An electron in a nanocrystal of cubic symmetry with 30 facets

In nm, the crystal is cut out by x ≤ 3 and 3x + y + z ≤ 11, with their images under every permutation and sign change of x, y and z. Bound the lowest eigenvalue λ of the continuum −∇² with hard walls, and the confinement energy 38.1λ/m meV for an effective mass of m = 0.04 electron masses.

Bounds are rounded outwards (lower ones down, upper ones up). Gaps, percentages and energies in meV come from the printed bounds.

facet | copies | corners | area | distance from (0, 0, 0) | copies×area/distance
x = 3 | 6 | (3, 0, −2), (3, 2, 0), (3, 0, 2), (3, −2, 0) | 8 | 3 | 16
3x + y + z = 11 | 24 | (3, 2, 0), (11/4, 11/4, 0), (11/5, 11/5, 11/5), (11/4, 0, 11/4), (3, 0, 2) | 27√11/20 | √11 | 162/5

The volume is 48 + 594/5 = 834/5, and a ball of that volume has a lower level (Faber–Krahn), so λ ≥ 0.8463. A trial state that is constant on scaled copies of the surface gives λ ≤ π²Σ(area/distance)/(3×volume) ≈ π²×48.400/(3×166.80), at most 0.9547.

The section at height z or −z has the area S = 35 − 2z − z² for 0 ≤ z ≤ 2, 121/3 − 22z/3 + z²/3 for 2 ≤ z ≤ 11/5, −242/3 + 308z/3 − 74z²/3 for 11/5 ≤ z ≤ 11/4 and 242 − 132z + 18z² for 11/4 ≤ z ≤ 3. By Faber–Krahn in the plane it costs at least V = (2.4048255…)²π/S, so the lowest level of −f″ + Vf is a lower bound. With each slab's least V, integrate −f″ + Vf = 0.837f downwards from f(3) = 0:

down to z | largest S | V ≥ | −f′/f
2.8 | 13.52 | 1.34 | 5.03
2.6 | 19.52 | 0.930 | 2.52
2.4 | 23.65 | 0.768 | 1.67
2.2 | 25.81 | 0.703 | 1.23
2 | 27.00 | 0.672 | 0.959
1.8 | 28.16 | 0.645 | 0.772
1.6 | 29.24 | 0.621 | 0.631
1.4 | 30.24 | 0.600 | 0.518
1.2 | 31.16 | 0.583 | 0.423
1 | 32.00 | 0.567 | 0.340
0.8 | 32.76 | 0.554 | 0.265
0.6 | 33.44 | 0.543 | 0.196
0.4 | 34.04 | 0.533 | 0.130
0.2 | 34.56 | 0.525 | 0.065
0 | 35.00 | 0.519 | 0.0013

With no node and f still growing at the middle, λ ≥ 0.837. Among states even under x → −x, y → −y and z → −z, Liu's Crouzeix–Raviart bound (10914 faces) puts the first two levels above 0.839 and 2.67. Given the second, Lehmann–Goerisch turns each Ritz upper bound into a lower one, here with polynomials on 72 tetrahedra:

degree | functions | lower | upper | gap/upper | time
2 | 115 | 0.873 | 0.891 | 2.0% | 20 ms
3 | 366 | 0.87896 | 0.87974 | 0.089% | 40 ms
4 | 842 | 0.87919 | 0.87942 | 0.026% | 0.1 s
6 | 2757 | 0.879279 | 0.879316 | 0.0042% | 0.6 s

With 0.879279 ≤ λ ≤ 0.879316, the energy is 837.513 to 837.549 meV, of which Faber–Krahn proves 96% and the slices 95%. The lowest level that is odd under x → −x lies in [1.78550, 1.78622], by the same method, so it is 863.14 to 863.87 meV higher.